A lower bound from overlapping impurity models for a C₁₃H₁₃ anion with one hexagon in the Hubbard model

The neutral parent is C₁₃H₁₃, with the SMILES [CH2]C=CC(C=C)=Cc1ccccc1. Its 13 carbons, numbered in that order, have one π orbital each, and the 13 bonds are 1–2–3–4–5–6, 7–8–…–13, 4–7 and 8–13. The Hamiltonian is H = −t Σ hᵢⱼ + U Σ nᵢ↑nᵢ↓, where hᵢⱼ = Σσ (c†ᵢσ cⱼσ + h.c.) hops along a bond. Here t = 1 and U = 1.5, so energies are in units of t.

We bound E₀, the lowest energy of this finite lattice model with 14 π electrons, by writing H as small impurity models plus free electrons.

Bounds are rounded outwards (lower ones down, upper ones up). Gaps and their percentages come from the printed numbers.

The Hückel levels are ±2.206, ±1.902, ±1.338, ±1.176, ±1, ±0.587 and 0, so 14 free electrons close a shell below a gap of 0.587. The best determinant found gives −10.722 and a matrix-product state of bond dimension 320 gives E₀ ≤ −11.243. The difference, 0.521, serves as the correlation energy.

Let P be the spin-summed density matrix of free electrons at a temperature τ. For τ = 0.3, the best of seven tried for single atoms, the chemical potential is 0.25 and the occupations, each rounded from its full value, are over 1.99 (×2), 1.99, 1.98, 1.97, 1.88, 1.39, 0.49, 0.15, 0.09, 0.05, 0.01 and under 0.01. In P, atom i is tied to just one other orbital, its bath fᵢ ∝ Σ Pᵢⱼcⱼ over j ≠ i. Since 1.5n↑n↓ = 0.75(n − 1)² + 0.75(n − 1), we take from H, for each atom, the two-orbital piece 0.75(nᵢ − 1)² − vΣσ(c†ᵢσfᵢσ + h.c.) + a(nᵢ − 1) + b(Σσ f†ᵢσfᵢσ − 1), with fᵢ normalized. What remains has no interaction, and the lowest energies of all the parts add up to a lower bound, although the fᵢ overlap. A piece's lowest energy is taken over all electron numbers. Below, fᵢ is row i of 100P, rounded and without its smallest entries, for the first of the equivalent atoms; v, a and b are tuned; and the slack is the piece's mean in the symmetry-averaged trial state less its bound.

atoms | fᵢ ∝ | v | a | b | energy ≥ | slack
1 | 74c₂ − 15c₄ − 13c₃ + 6c₆ + 6c₇ + 4c₈ + 3c₅ | 0.28 | −0.47 | −0.19 | −0.3206 | 0.056
2 | 74c₁ + 58c₃ − 11c₇ − 9c₅ − 3c₄ + 3c₆ + 3c₉ + 3c₁₃ | 0.53 | −0.39 | −0.29 | −0.7517 | 0.029
3 | 58c₂ + 53c₄ − 15c₆ − 13c₁ − 9c₈ − 8c₇ − 3c₅ + 3c₉ − 3c₁₁ + 3c₁₃ | 0.35 | −0.47 | −0.18 | −0.4385 | 0.064
4 | 56c₇ + 53c₃ + 47c₅ − 15c₁ − 10c₉ − 10c₁₃ − 6c₆ + 6c₁₁ − 3c₂ − 3c₈ | 0.37 | −0.43 | −0.29 | −0.4646 | 0.063
5 | 78c₆ + 47c₄ − 9c₂ − 8c₈ − 4c₇ + 3c₁ − 3c₃ | 0.45 | −0.44 | −0.35 | −0.6019 | 0.038
6 | 78c₅ − 16c₇ − 15c₃ + 6c₁ − 6c₄ + 4c₉ + 4c₁₃ + 3c₂ + 3c₈ − 3c₁₁ | 0.27 | −0.43 | −0.18 | −0.2980 | 0.045
7 | 56c₄ + 52c₈ − 16c₆ − 11c₂ − 8c₃ − 8c₁₀ − 8c₁₂ − 7c₉ + 7c₁₁ − 7c₁₃ + 6c₁ − 4c₅ | 0.28 | −0.54 | −0.18 | −0.3276 | 0.056
8 | 54c₉ + 54c₁₃ + 52c₇ − 22c₁₁ − 9c₃ − 8c₅ + 4c₁ − 3c₄ + 3c₆ | 0.5 | −0.52 | −0.42 | −0.6953 | 0.039
9, 13 | 66c₁₀ + 54c₈ − 25c₁₂ − 10c₄ − 7c₇ − 5c₁₁ + 4c₆ + 3c₂ + 3c₃ | 0.36 | −0.37 | −0.25 | −0.4401 | 0.046
10, 12 | 66c₉ + 62c₁₁ − 25c₁₃ − 8c₇ | 0.66 | −0.41 | −0.32 | −0.9990 | 0.020
11 | 62c₁₀ + 62c₁₂ − 22c₈ + 7c₇ + 6c₄ − 5c₉ − 5c₁₃ − 3c₃ − 3c₆ | 0.32 | −0.39 | −0.23 | −0.3725 | 0.054

The 13 pieces add up to at least −7.1489. H's one-body matrix less theirs has eigenvalues e = −0.635, −0.249, 0.238, 0.397, 0.662, 0.665 (twice), 0.668 (twice), 1.051, 1.145, 1.706 and 2.108, and the remainder is Σ e(n − 1) over those orbitals, plus (U/2)(14 − 13) = 0.75. With 14 electrons Σ e(n − 1) is at least −5.603, so E₀ ≥ 0.75 − 5.603 − 7.1489 = −12.0019. The 13 pieces' slacks add up to 0.576, which is 76% of the 0.7589 between this and the upper bound. The pieces take so much hopping that the gap at the Fermi level shrinks from 0.587 to almost nothing in the remainder.

With P unrounded, τ sets how far the baths reach. A piece can also be a bond with its baths (orthogonalized to it and each other), any one-body terms and tuned shares of U. Each bound is found and verified in about 0.4 s for atoms and 2.6 s for bonds, and gaps are shares of the correlation energy.

τ | neighbours' share of Σ Pᵢⱼ², i ≠ j | E₀ ≥ from 13 atoms | gap | E₀ ≥ from 13 bonds | gap
0.1 | 86% | −12.043 | 154% | −11.462 | 42%
0.2 | 90% | −12.006 | 146% | −11.499 | 49%
0.3 | 92% | −11.978 | 141% | −11.517 | 53%
0.5 | 96% | −11.979 | 141% | −11.524 | 54%
0.7 | 98% | −12.063 | 157% | −11.541 | 57%
1 | 99% | −12.202 | 184% | −11.583 | 65%
2 | 99.9% | −12.378 | 218% | −11.653 | 79%

At τ = 0.1, the 15 connected triples with their baths (up to six orbitals, 75 s) give E₀ ≥ −11.304, a gap of 12%. Without baths, the bounds and gaps are −14.917 (705%) for atoms, −13.609 (454%) for bonds, −12.328 (208%) for triples and −11.763 (100%) for connected sets of four. At best, −11.304 ≤ E₀ ≤ −11.243. At other U, the best of those temperatures give:

U | best determinant | E₀ ≤ | τ | E₀ ≥ from atoms | gap | τ | E₀ ≥ from bonds | gap
0.5 | −14.515 | −14.573 | 0.1 | −14.679 | 183% | 0.1 | −14.603 | 52%
1 | −12.617 | −12.850 | 0.1 | −13.232 | 164% | 0.1 | −12.950 | 43%
2 | −8.835 | −9.750 | 0.5 | −10.778 | 112% | 0.1 | −10.137 | 42%
4 | −2.921 | −4.793 | 1 | −6.797 | 107% | 1 | −5.589 | 43%
8 | 3.770 | 2.019 | 2 | −0.894 | 166% | 2 | 0.654 | 78%